Lower bounds from smaller clusters, for charges (+2, −1, −2, −1, +2) of masses (∞, 3, 3, 2, 1) in a plane

Five point charges move in a continuous plane, with H = Σ pᵢ²/2mᵢ + Σᵢ<ⱼ qᵢqⱼ/rᵢⱼ and ħ = 1. Particles 1 to 5 have charges +2, −1, −2, −1, +2 and masses ∞, 3, 3, 2, 1. E is the bottom of the spectrum. Labels such as 12 name groups of particles. Bound E by splitting H.

Bounds are rounded outwards (lower ones down, upper ones up), with each ν in the sums over pairs rounded down. Gaps, and percentages of them, come from the printed numbers.

If H is split into pieces, E is at least the sum of their ground energies. An attraction −g/r with kinetic energy νk²/2, where the momentum k is conjugate to the separation, has the ground energy −2g²/ν. An isolated pair has ν = 1/mᵢ + 1/mⱼ:
attracting pairs | g | ν | energy alone
12 | 2 | 1/3 | −24
13 | 4 | 1/3 | −96
14 | 2 | 0.5 | −16
25 | 2 | 4/3 | −6
35 | 4 | 4/3 | −24
45 | 2 | 1.5 | −16/3

Drop the repulsions (15, 23, 24, 34) and divide each particle's kinetic energy equally among its attractions. Rounded down, the pairs get ν₁₂ = ν₁₃ = 1/6; ν₁₄ = 0.25; ν₂₅ = ν₃₅ = 0.5; ν₄₅ = 7/12, so E ≥ −2[4/(1/6) + 16/(1/6) + 4/0.25 + 4/0.5 + 16/0.5 + 4/(7/12)] ≥ −365.72. Better, particle 2 gives 0.92 to 12 and 0.08 to 25; 3 gives all to 13; 4 gives 0.61 to 14 and 0.39 to 45; 5 gives 0.28 to 25, 0.61 to 35 and 0.11 to 45. Then ν₁₂ = ν₂₅ = 0.3066; ν₁₃ = 1/3; ν₁₄ = ν₄₅ = 0.305; ν₃₅ = 0.61, and E ≥ −2[2 × 4/0.3066 + 16/(1/3) + 2 × 4/0.305 + 16/0.61] ≥ −253.11.

Any combination Σcₙpₙ with cⱼ − cᵢ = 1 (and c₁ = 0) is conjugate to the separation of i and j. A semidefinite program picks
k₁₂ = p₂ + 0.008p₃ + 0.027p₄ + 0.146p₅, ν₁₂ = 0.28
k₁₃ = 0.024p₂ + p₃ + 0.032p₄ + 0.227p₅, ν₁₃ = 0.32
k₁₄ = 0.015p₂ + 0.006p₃ + p₄ + 0.11p₅, ν₁₄ = 0.373
k₂₅ = −0.326p₂ + 0.025p₃ + 0.064p₄ + 0.674p₅, ν₂₅ = 0.454
k₃₅ = 0.066p₂ − 0.121p₃ + 0.088p₄ + 0.879p₅, ν₃₅ = 0.811
k₄₅ = 0.036p₂ + 0.019p₃ − 0.479p₄ + 0.521p₅, ν₄₅ = 0.509
To three decimals, Σνk² is 0.333p₂² + 0.332p₃² + 0.498p₄² + 0.998p₅² − 0.001p₃·p₅ − 0.001p₄·p₅, and twice the kinetic energy is 0.333p₂² + 0.333p₃² + 0.5p₄² + p₅². Unrounded, the latter minus the former is positive semidefinite. So E ≥ −2[4/0.28 + 16/0.32 + 4/0.373 + 4/0.454 + 16/0.811 + 4/0.509] ≥ −222.82.

A triple can also keep part of a repulsion. Each takes a positive part of the kinetic form, which fixes its three ν (rounded here, with their shares of the isolated values; the rest of each is spent in triples that lack that pair). Its energy is at least inf (hφ)/φ for its Hamiltonian h and any φ > 0 (Barta). Here log φ is a polynomial of 255 terms in compactified distances, and Bernstein expansions verify the infimum. With optimized shares:
123: potential −1.94/r₁₂ − 1.2/r₁₃ + 2/r₂₃, with ν₁₂ = 0.25381 (76%), ν₁₃ = 0.09742 (29%), ν₂₃ = 0.28640 (43%). Its pair 12 alone would have −29.66, and the triple is above −30.108.
134: potential −0.96/r₁₃ − 2/r₁₄ + 1.9/r₃₄, with ν₁₃ = 0.07976 (24%), ν₁₄ = 0.34053 (68%), ν₃₄ = 0.33784 (41%). Its pair 14 alone would have −23.49, and the triple is above −23.766.
125: potential −0.06/r₁₂ − 0.22/r₂₅ + 0.08/r₁₅, with ν₁₂ = 0.02344 (7.0%), ν₂₅ = 0.09394 (7.0%), ν₁₅ = 0.02533 (2.5%). Its pair 25 alone would have −1.030, and the triple is above −1.062.
135: potential −1.84/r₁₃ − 3.92/r₃₅ + 3.92/r₁₅, with ν₁₃ = 0.1557 (47%), ν₃₅ = 0.6956 (52%), ν₁₅ = 0.3109 (31%). Its pair 35 alone would have −44.18, and the triple is above −44.865.
245: potential −1.78/r₂₅ − 1.82/r₄₅ + 1/r₂₄, with ν₂₅ = 0.8341 (63%), ν₄₅ = 0.9754 (65%), ν₂₄ = 0.1636 (20%). Its pair 25 alone would have −7.597, and the triple is above −11.874.
345: potential −0.08/r₃₅ − 0.18/r₄₅ + 0.1/r₃₄, with ν₃₅ = 0.03262 (2.4%), ν₄₅ = 0.08907 (5.9%), ν₃₄ = 0.01925 (2.3%). Its pair 45 alone would have −0.728, and the triple is above −0.785.
No attraction goes to 124, 145 or 235. So E ≥ −30.108 − 23.766 − 1.062 − 44.865 − 11.874 − 0.785 ≥ −112.46.

From above, 300 correlated Gaussians give E ≤ −105.26, in ball arithmetic. Relative to that energy:
pieces | E ≥ | gap | seconds
pairs, equal shares | −365.72 | 247% | –
pairs, tuned shares | −253.11 | 140% | –
pairs, mixed momenta | −222.82 | 112% | 0.04
triples | −112.46 | 6.8% | 300
Thus −112.46 ≤ E ≤ −105.26, from the row for triples. Triples close 94% of the gap that pairs leave.

The rest is uncertified. The triples' own trial energies add up to −110.85, so up to about 22% of their gap comes from bounding them, and the rest from the splitting. With the repulsions dropped, the best triples would give about −215. In the Gaussian state the repulsion is 15.6 (15), 9.42 (23), 3.23 (24) and 7.26 (34), or 30% of the pairs' gap of 117.56. Each triple's mean in that state exceeds its bound. The last column is the loss, relative to |E|, of the best splitting without that triple and its copies.
triple | mean | excess, over all copies | loss without it
123 | −28.726 | 1.382 | 18%
134 | −22.640 | 1.126 | 13%
125 | −0.806 | 0.256 | under 0.5%
135 | −42.590 | 2.275 | 27%
245 | −9.996 | 1.878 | 5.5%
345 | −0.502 | 0.283 | under 0.5%

The relaxations' optimal ⟨1/r⟩, beside the Gaussian state's:
pairs | coupling | pairs' optimum | triples' optimum | Gaussians
12 | −2 | 28.6 | 9.6 | 5.31
13 | −4 | 50.0 | 42 | 47.5
14 | −2 | 21.4 | 7.0 | 3.85
15 | +4 | dropped | 4.7 | 3.89
23 | +2 | dropped | 5.0 | 4.71
24 | +1 | dropped | 4.7 | 3.23
25 | −2 | 17.6 | 8.4 | 5.77
34 | +2 | dropped | 3.9 | 3.63
35 | −4 | 19.7 | 7.5 | 4.11
45 | −2 | 15.7 | 7.2 | 4.93